Weighted Anderson clusters for the spin-½ Heisenberg J₁–J₂ chain with ring exchange

Each site n ∈ ℤ has a spin Sₙ of length ½ (ħ = 1), and

H = Σₙ [Sₙ·Sₙ₊₁ + 0.75 Sₙ·Sₙ₊₂ + 0.1 R(Sₙ, Sₙ₊₁, Sₙ₊₃, Sₙ₊₂)],

where R is the cyclic permutation of four spins plus its inverse. Bound the ground-state energy per site, e, by sharing each coupling among its copies in a finite cluster, equally and then optimally.

Gaps come from the printed, rounded bounds.

If the translates of K add up to H, then e is at least K's lowest level. All bounds are verified and rounded outwards. On S₁…S₄, equal shares give

K = (1/3) (S₁·S₂ + S₂·S₃ + S₃·S₄) + (3/8) (S₁·S₃ + S₂·S₄) + (1/10) R(S₁, S₂, S₄, S₃).

For total spin 0, with S₁ + S₂ of length 0 or 1, the matrix is [[−2/5, −√3/240], [−√3/240, −19/40]]. The sectors of K begin at −0.476 for total spin 0 (2 multiplets), −113/240 ≈ −0.471 for 1 (3) and 0.6375 for 2 (1). So e ≥ −0.476.

On S₁…S₅, equal shares give

K = (1/4) (S₁·S₂ + S₂·S₃ + S₃·S₄ + S₄·S₅ + S₁·S₃ + S₂·S₄ + S₃·S₅) + (1/20) [R(S₁, S₂, S₄, S₃) + R(S₂, S₃, S₅, S₄)].

The sectors of K begin at −0.5283 for total spin ½ (5 multiplets), −0.2375 for 3/2 (4) and 0.6375 for 5/2 (1). So e ≥ −0.529.

The lowest multiplet has ⟨S₁·S₂⟩ = −0.45, ⟨S₂·S₃⟩ = 0.10, ⟨S₃·S₄⟩ = 0.10 and ⟨S₄·S₅⟩ = −0.45; ⟨S₁·S₃⟩ = −0.31, ⟨S₂·S₄⟩ = −0.12 and ⟨S₃·S₅⟩ = −0.31. To first order, moving part of a positive coupling to a copy with a higher mean raises the level. Optimizing and rounding gives

K = 0.15 S₁·S₂ + 0.35 S₂·S₃ + 0.35 S₃·S₄ + 0.15 S₄·S₅ + 0.2 S₁·S₃ + 0.35 S₂·S₄ + 0.2 S₃·S₅ + 0.05 R(S₁, S₂, S₄, S₃) + 0.05 R(S₂, S₃, S₅, S₄).

The sectors of K begin at −0.4625 for total spin ½, −0.314 for 3/2 and 0.6375 for 5/2. So e ≥ −0.4625.

Matrix-product states of bond dimension χ give e ≤ −0.350 (χ = 2), −0.355 (χ = 4), −0.363 (χ = 8), −0.36639 (χ = 16), −0.3672 (χ = 32) and −0.3674 (χ = 48). The table has each cluster's lower bound with equal shares, that level's total spin, and the bound with optimized shares. A gap is the distance to −0.3674 as a fraction of that bound's depth below the infinite-temperature energy of 0.025.

cluster | states | equal shares | total spin | gap | optimized | gap | time
S₁…S₄ | 16 | −0.476 | 0 | 28% | −0.473 | 27% | 0.01 s
S₁…S₅ | 32 | −0.529 | ½ | 41% | −0.4625 | 24% | 0.01 s
S₁…S₆ | 64 | −113/240 | 0 | 26% | −0.417 | 13% | 0.02 s
S₁…S₇ | 128 | −0.467 | ½ | 25% | −0.397 | 7.5% | 0.03 s
S₁…S₈ | 256 | −0.456 | 0 | 23% | −0.390 | 5.8% | 0.1 s
S₁…S₉ | 512 | −0.434 | ½ | 17% | −0.384 | 4.2% | 0.2 s
S₁…S₁₀ | 1024 | −0.430 | 0 | 16% | −0.382 | 3.7% | 0.5 s
S₁…S₁₁ | 2048 | −0.421 | ½ | 14% | −0.379 | 3.0% | 1 s
S₁…S₁₂ | 4096 | −0.417 | 0 | 13% | −0.3768 | 2.4% | 2 s
S₁…S₁₃ | 8192 | −0.417 | ½ | 13% | −0.3753 | 2.0% | 3 s
S₁…S₁₄ | 16384 | −0.412 | 0 | 11% | −0.3745 | 1.8% | 16 s

So −0.3745 ≤ e ≤ −0.3674. The lower bound comes from the row S₁…S₁₄, by a separate certificate that is not printed. Optimized, S₁…S₇ already beats the −0.412 of 14 spins with equal shares. On S₁…S₁₁ optimizing gains 0.042. With the rest kept equal, reweighting Sₙ·Sₙ₊₁ alone recovers 59% of the unrounded gain; Sₙ·Sₙ₊₂ alone, 9%; R(Sₙ, Sₙ₊₁, Sₙ₊₃, Sₙ₊₂) alone, 9% (separate gains need not add up).

On S₁…S₁₄, the rounded shares below, listed from left to right, prove e ≥ −0.3753. This cluster's −0.3745 in the table above uses the shares before rounding. At the optimum, some state of the lowest level gives all copies of a term one mean. The means are uncertified.

term | copies' means at equal shares | new shares | common mean at the optimum | trial state
Sₙ·Sₙ₊₁ | −0.67, −0.02, 0.04, −0.20, 0.13, −0.19, −0.46, −0.19, 0.13, −0.20, 0.04, −0.02, −0.67 | 0.008, 0.026, 0.055, 0.09, 0.117, 0.135, 0.138, 0.136, 0.117, 0.089, 0.055, 0.026, 0.008 | −0.182 | −0.194
Sₙ·Sₙ₊₂ | −0.02, −0.10, −0.51, −0.42, −0.11, 0.005, 0.005, −0.11, −0.42, −0.51, −0.10, −0.02 | 0.011, 0.031, 0.053, 0.079, 0.096, 0.105, 0.105, 0.096, 0.079, 0.053, 0.031, 0.011 | −0.122 | −0.134
R(Sₙ, Sₙ₊₁, Sₙ₊₃, Sₙ₊₂) | −0.94, −1.08, −0.34, −1.29, −0.94, −0.73, −0.94, −1.29, −0.34, −1.08, −0.94 | 0.003, 0.006, 0.008, 0.012, 0.013, 0.016, 0.013, 0.012, 0.008, 0.006, 0.003 | −1.010 | −0.725

Periodic rings have the uncertified energies per site −0.3692 for 14 sites (inside [−0.3745, −0.3674]), −0.3681 for 15 (inside) and −0.3696 for 16 (inside).

With coupling J on R(Sₙ, Sₙ₊₁, Sₙ₊₃, Sₙ₊₂), the cluster S₁…S₅ has these rounded best shares. The upper bounds use χ ≤ 16.

J | equal-share bound | shares of Sₙ·Sₙ₊₁ | Sₙ·Sₙ₊₂ | R(Sₙ, Sₙ₊₁, Sₙ₊₃, Sₙ₊₂) | e ≥ | e ≤
0.05 | −0.452 | 0.12, 0.38, 0.38, 0.12 | 0.26, 0.23, 0.26 | 0.025, 0.025 | −0.410 | −0.381
0.15 | −0.616 | 0.15, 0.35, 0.35, 0.15 | 0.2, 0.35, 0.2 | 0.075, 0.075 | −0.5625 | −0.412
0.2 | −0.708 | 0.15, 0.35, 0.35, 0.15 | 0.2, 0.35, 0.2 | 0.1, 0.1 | −0.6625 | −0.463
0.3 | −0.897 | 0.15, 0.35, 0.35, 0.15 | 0.2, 0.35, 0.2 | 0.15, 0.15 | −0.8625 | −0.571